Lower bounds from smaller clusters, for a biexciton with hole masses 1.5 and 1 and electron masses 10 and 3 in a plane

Four point charges move in a continuous plane, with H = Σ pᵢ²/2mᵢ + Σᵢ<ⱼ qᵢqⱼ/rᵢⱼ and ħ = 1. Particles 1 to 4 have charges −1, −1, +1, +1 and masses 10, 3, 1.5, 1. E is the bottom of the spectrum, at zero total momentum. Labels such as 13 name groups of particles. Bound E by splitting H.

Bounds are rounded outwards (lower ones down, upper ones up), with each ν in the sums over pairs rounded down. Gaps, and percentages of them, come from the printed numbers.

If H is split into pieces, E is at least the sum of their ground energies. An attraction −g/r with kinetic energy νk²/2, where the momentum k is conjugate to the separation, has the ground energy −2g²/ν. An isolated pair has ν = 1/mᵢ + 1/mⱼ:
attracting pairs | g | ν | energy alone
13 | 1 | 23/30 | −60/23
14 | 1 | 1.1 | −20/11
23 | 1 | 1 | −2
24 | 1 | 4/3 | −1.5

Drop the repulsions (12, 34) and divide each particle's kinetic energy equally among its attractions. Rounded down, the pairs get ν₁₃ = 0.3833; ν₁₄ = 0.55; ν₂₃ = 0.5; ν₂₄ = 2/3, so E ≥ −2[1/0.3833 + 1/0.55 + 1/0.5 + 1/(2/3)] ≥ −15.855. Better, particle 1 gives 0.66 to 13 and 0.34 to 14; 2 gives 0.95 to 23 and 0.05 to 24; 3 gives 0.69 to 13 and 0.31 to 23; 4 gives 0.49 to 14 and 0.51 to 24. Then ν₁₃ = 0.526; ν₁₄ = 0.524; ν₂₃ = 0.5233; ν₂₄ = 0.5266, and E ≥ −2[1/0.526 + 1/0.524 + 1/0.5233 + 1/0.5266] ≥ −15.239.

At zero total momentum p₁ can be eliminated, and any combination Σcₙpₙ with cⱼ − cᵢ = 1 (and c₁ = 0) is conjugate to the separation of i and j. A semidefinite program picks
k₁₃ = 0.369p₂ + p₃ + 0.187p₄, ν₁₃ = 0.594
k₁₄ = 0.256p₂ + 0.121p₃ + p₄, ν₁₄ = 0.741
k₂₃ = −0.529p₂ + 0.471p₃ − 0.157p₄, ν₂₃ = 0.688
k₂₄ = −0.37p₂ − 0.099p₃ + 0.63p₄, ν₂₄ = 0.806
To three decimals, Σνk² is 0.432p₂² + 0.765p₃² + 1.099p₄² + 0.2p₂·p₃ + 0.2p₂·p₄ + 0.199p₃·p₄, and twice the kinetic energy is 0.433p₂² + 0.767p₃² + 1.1p₄² + 0.2p₂·p₃ + 0.2p₂·p₄ + 0.2p₃·p₄. Unrounded, the latter minus the former is positive semidefinite. So E ≥ −2[1/0.594 + 1/0.741 + 1/0.688 + 1/0.806] ≥ −11.455.

A triple can also keep part of a repulsion. Each takes a positive part of the kinetic form, which fixes its three ν (rounded here, with their shares of the isolated values; the rest of each is spent in triples that lack that pair). Its energy is at least inf (hφ)/φ for its Hamiltonian h and any φ > 0 (Barta). Here log φ is a polynomial of 255 terms in compactified distances, and Bernstein expansions verify the infimum. With optimized shares:
134: potential −0.43/r₁₃ − 0.54/r₁₄ + 0.58/r₃₄, with ν₁₃ = 0.2805 (37%), ν₁₄ = 0.4221 (38%), ν₃₄ = 0.2765 (17%). Its pair 14 alone would have −1.382, and the triple is above −1.4053.
234: potential −0.3/r₂₃ − 0.44/r₂₄ + 0.42/r₃₄, with ν₂₃ = 0.2515 (25%), ν₂₄ = 0.4421 (33%), ν₃₄ = 0.1003 (6.0%). Its pair 24 alone would have −0.8758, and the triple is above −0.8935.
123: potential −0.57/r₁₃ − 0.7/r₂₃ + 0.64/r₁₂, with ν₁₃ = 0.4656 (61%), ν₂₃ = 0.6666 (67%), ν₁₂ = 0.0778 (18%). Its pair 23 alone would have −1.470, and the triple is above −1.8028.
124: potential −0.46/r₁₄ − 0.56/r₂₄ + 0.36/r₁₂, with ν₁₄ = 0.5810 (53%), ν₂₄ = 0.7288 (55%), ν₁₂ = 0.0433 (10%). Its pair 24 alone would have −0.8606, and the triple is above −1.3328, by a smaller φ of 71 terms.
So E ≥ −1.4053 − 0.8935 − 1.8028 − 1.3328 ≥ −5.435.

From above, 200 correlated Gaussians give E ≤ −4.465, in ball arithmetic. Relative to that energy:
pieces | E ≥ | gap | seconds
pairs, equal shares | −15.855 | 255% | –
pairs, tuned shares | −15.239 | 241% | –
pairs, mixed momenta | −11.455 | 157% | 0.03
triples | −5.435 | 22% | 360
Thus −5.435 ≤ E ≤ −4.465, from the row for triples. Triples close 86% of the gap that pairs leave.

The rest is uncertified. The triples' own trial energies add up to −5.264, so up to about 18% of their gap comes from bounding them, and the rest from the splitting. With the repulsions dropped, the best triples would give about −10.8. In the Gaussian state the repulsion is 1.82 (12) and 1.74 (34), or 51% of the pairs' gap of 6.990. Each triple's mean in that state exceeds its bound. The last column is the loss, relative to |E|, of the best splitting without that triple and its copies.
triple | mean | excess, over all copies | loss without it
134 | −1.1206 | 0.2847 | 12%
234 | −0.6218 | 0.2717 | 8.8%
123 | −1.6383 | 0.1645 | 26%
124 | −1.0846 | 0.2482 | 9.7%

The relaxations' optimal ⟨1/r⟩, beside the Gaussian state's:
pairs | coupling | pairs' optimum | triples' optimum | Gaussians
12 | +1 | dropped | 1.7 | 1.82
13 | −1 | 6.73 | 4.1 | 4.26
14 | −1 | 5.40 | 3.1 | 2.69
23 | −1 | 5.81 | 3.2 | 2.88
24 | −1 | 4.96 | 2.9 | 2.66
34 | +1 | dropped | 1.2 | 1.74